Random pinning in a harmonic rock-salt lattice: the zero-point energy

Atoms of mass 1 (A) and 1/4 (B) on the infinite rock-salt lattice (simple cubic, with A and B sites alternating) have one displacement x each. An A site (1/2 of all) has 6 neighbours, and a B site has 6 neighbours. A bond costs ½K(x_i − x_j)², with K = 1, and each site has a tether x². Independently, with probability 1/3, each tether has its stiffness multiplied by 9.
Bound the quantum ground-state energy per atom, e, with ħ = 1.

Bounds and ranges, including those in percent, are rounded outwards (lower ends down, upper ends up). Gaps and other percentages come from the printed bounds.

Let ξ = 1 or 9 be the factor on a tether's stiffness, so that ξ_k = ⟨ξᵏ⟩ = 11/3, 83/3, 731/3, 6563/3. With D the force-constant matrix in mass-weighted coordinates, e = ½ tr √D per atom. This is 2.097283 to 2.097284 if every ξ = 1, and 3.669947 to 3.669948 if every ξ = 9. It is jointly concave in the ξ's and, as a trace norm, jointly convex in their square roots. By Jensen's inequality, the uniform crystal with ξ = 11/3 gives e ≤ 2.729, and that with ξ = 25/9 = ⟨√ξ⟩² gives e ≥ 2.536. Raising one ξ lowers D^(−1/2), and with it the slope of e in any other, so e is also concave in the probability. Two pure domains thus give e ≥ 2/3 × 2.097283 + 1/3 × 3.669947 ≥ 2.621.

At most μ₀ = 1 mode per atom can have ω > 0. The moments μ_k = tr Dᵏ per atom are sums over closed walks on the atoms. Staying has the weight (6 + 2ξ)/m on A and (6 + 2ξ)/m on B, and stepping along a bond −K/m. Using one tether j times brings a factor ξ_j:
μ₁ = 15 + 5ξ₁ = 100/3
μ₂ = 330 + 204ξ₁ + 34ξ₂ = 6056/3
μ₃ = 8100 + 7380ξ₁ + 2340ξ₂ + 260ξ₃ = 489760/3
μ₄ = 204264 + 246240ξ₁ + 114288ξ₂ + 768ξ₁² + 24672ξ₃ + 2056ξ₄ = 14789024

Now 2e sums ω over the modes, and μ_k sums ω²ᵏ. By Hölder's inequality, e ≤ ½√(μ₀μ₁) ≤ 2.8868 and e ≥ ½√(μ₁³/μ₂) ≥ 2.1416. Polynomials that are nonnegative for ω ≥ 0 and have no odd power beyond ω, summed over the modes, do better:
(ω − 4)²(ω − 9)²(ω² + 26ω + 205) = ω⁶ − 230ω⁴ + 26365ω² − 158184ω + 265680 ≥ 0, so 316368e ≤ 265680μ₀ + 26365μ₁ − 230μ₂ + μ₃, or e ≤ 2.6662.
ω(ω − 5)²(ω − 10)²(11ω³ + 330ω² + 3475ω + 13500) = 11ω⁸ − 2850ω⁶ + 256875ω⁴ − 11562500ω² + 33750000ω ≥ 0, so 67500000e ≥ 11562500μ₁ − 256875μ₂ + 2850μ₃ − 11μ₄, or e ≥ 2.5105.

Such polynomials with n double roots need the moments up to μ_2n, and the best roots are Gauss nodes. The moments are exact, from an expansion in the fluctuations of ξ with the listed number of terms.
n | μ_2n/μ_(2n−1) | terms | e ≥ | e ≤ | gap/upper bound | seconds from n − 1 to n
2 | 90.6 | 76 | 2.514 | 2.664 | 5.6% | 0.002
3 | 95.6 | 308 | 2.6082 | 2.6255 | 0.66% | 0.004
4 | 96.2 | 1192 | 2.62141 | 2.62383 | 0.092% | 0.007
5 | 96.3 | 4520 | 2.62315 | 2.62377 | 0.024% | 0.02
6 | 96.3 | 16890 | 2.623479 | 2.623718 | 0.0091% | 0.1
8 | 96.3 | 229316 | 2.623684 | 2.623697 | 0.00050% | 1
9 | 96.3 | 837524 | 2.623693 | 2.623697 | 0.00015% | 6
In all, 2.623693 ≤ e ≤ 2.623697.

The random mixture lies 0.083% to 0.084% above two pure domains. At other probabilities, with n = 9:
probability | μ₁ | μ₂ | e ≥ | e ≤ | excess over domains
0.1 | 24 | 1003.2 | 2.255457 | 2.255469 | 0.040% to 0.041%
0.25 | 30 | 1656 | 2.492315 | 2.492321 | 0.074% to 0.076%
0.5 | 40 | 2744 | 2.886027 | 2.886028 | 0.083% to 0.084%
0.75 | 50 | 3832 | 3.278539 | 3.278540 | 0.053% to 0.054%
0.9 | 56 | 4484.8 | 3.513511 | 3.513512 | 0.023% to 0.024%